Stability against breakup of an exciton on a neutral donor with hole mass 20 and electron mass 1

Four point charges move in continuous three-dimensional space, with H = Σ pᵢ²/2mᵢ + Σᵢ<ⱼ qᵢqⱼ/rᵢⱼ and ħ = 1. Particles 1 to 4 have charges +1, +1, −1, −1 and masses ∞, 20, 1, 1. E is the bottom of the spectrum, with identical particles symmetric in space. Labels such as 13 name groups of particles. Is there a bound state, and by how much?

All bounds are rounded outwards (lower ones down, upper ones up), with T and the required −V rounded up. Percentages come from the printed numbers and, except the first trial function's, are rounded down.

By the HVZ theorem the continuum starts at the lowest breakup into two fragments. A trial energy proves binding only against lower bounds on those. A fragment with no attraction counts as 0, and a pair with attraction −g/r and ν = 1/mᵢ + 1/mⱼ has −g²/(2ν). Triples are bounded below by a verified local energy (Barta) or by their pairs. Upper bounds come from Gaussians or from their own breakups. Rounded outwards:
13, 14: g = 1, ν = 1, energy −0.5
23, 24: g = 1, ν = 1.05, energy [−0.47620, −0.47619]
123, 124: [−0.56070, −0.55944], at least 11% below its pair 13
134: [−0.53050, −0.52774], at least 5.5% below its pair 13
234: [−0.50382, −0.50125], at least 5.2% below its pair 23

The breakups, up to symmetry, are:
fragments | their charges | energy
13 + 24 | 0, 0 | [−0.97620, −0.97619]
123 + 4 | +1, −1 | [−0.56070, −0.55944]
134 + 2 | −1, +1 | [−0.53050, −0.52774]
234 + 1 | −1, +1 | [−0.50382, −0.50125]
12 + 34 | +2, −2 | 0
The lowest is 13 + 24.

A first trial function is exp(−Σ aᵢⱼrᵢⱼ²), with a₁₃ = a₁₄ = 0.12, a₂₃ = a₂₄ = 0.11 and the rest zero. Its kinetic energy is (3/2)Σaν ≈ (3/2)(2 × 0.12 × 1 + 2 × 0.11 × 1.05) ≈ 0.707. Each ⟨1/r⟩ is √(8/(πΩ)), where Ω is the pair's resistance in a network of conductances aᵢⱼ: Ω₁₂ = 8.712, Ω₁₃ = Ω₁₄ = 6.341, Ω₂₃ = Ω₂₄ = 6.719, Ω₃₄ = 8.696. The potential energy is 0.5406 − 2 × 0.6337 − 2 × 0.6156 + 0.5411 ≈ −1.417. The total, about −0.710, is 27% short of −0.97620.

Sums of such Gaussians, symmetrized and with every aᵢⱼ locally optimized as a random search adds terms, under a growing cap on their widths, give in ball arithmetic the upper bounds U. Margins are relative, and rounded down.
Gaussians | U | margin below −0.97620 | seconds
1 | −0.850 | −13.0% | 0.02
3 | −0.981 | 0.491% | 0.05
8 | −1.065 | 9.09% | 0.2
20 | −1.08591 | 11.2% | 0.7
60 | −1.09030 | 11.6% | 1.7
200 | −1.09066 | 11.7% | 8.4

U first passes −0.97620 with three Gaussians. The system is bound, by at least 0.114. A separate comparison with the clamped-nuclei curve of H₂ gives E ≥ −1.1120, so the binding energy is at most 0.136.

In the last trial state (⟨1/r⟩ is rounded so as to raise the energy, and ⟨r⟩ is uncertified):
pairs | qᵢqⱼ | ⟨1/r⟩ | ⟨r⟩ | ⟨r⟩ of the pair alone
12 | +1 | 0.61539 | 1.77 | –
13, 14 | −1 | 0.84758 | 1.72 | 1.50
23, 24 | −1 | 0.81492 | 1.78 | 1.58
34 | +1 | 0.52831 | 2.43 | –
Its potential energy is thus V ≤ −2.1813, and its kinetic energy is found to be T ≤ 0.95634/m₂ + 0.52143/m₃ + 0.52143/m₄. For other masses the same state, best dilated, gives E ≤ −V²/(4T). That proves binding if it's below each breakup whose fragments don't have opposite charges, since a 1/r tail binds any that do. For example:
change | T | E ≤ | those breakups ≥ | verdict
m₂ × 0.5 | 1.1385 | −1.0448 | −0.9546 (13 + 24) | bound
m₂ × 0.9 | 1.0960 | −1.0853 | −0.9737 (13 + 24) | bound
m₂ × 1.1 | 1.0864 | −1.0949 | −0.9783 (13 + 24) | bound
m₂ × 2 | 1.0668 | −1.1150 | −0.9879 (13 + 24) | bound
m₃ × 0.5 | 1.6122 | −0.7378 | −0.7440 (14 + 23) | undecided
m₃ × 0.9 | 1.1487 | −1.0355 | −0.9307 (14 + 23) | bound
m₃ × 1.1 | 1.0433 | −1.1401 | −1.0262 (13 + 24) | bound
m₃ × 2 | 0.82997 | −1.4332 | −1.4762 (13 + 24) | undecided
m₃ and m₄ × 0.5 | 2.1336 | −0.5575 | −0.4940 (13 + 24) | bound
m₃ and m₄ × 0.9 | 1.2066 | −0.9858 | −0.8807 (13 + 24) | bound
m₃ and m₄ × 1.1 | 0.99588 | −1.1944 | −1.0714 (13 + 24) | bound
m₃ and m₄ × 2 | 0.56925 | −2.0896 | −1.9091 (13 + 24) | bound
At the original masses it's enough that −V ≥ 2.0638 > √(4 × 1.0907 × 0.97620). The repulsions add up to at most 1.144 and can only raise thresholds, so they could all be 10% stronger.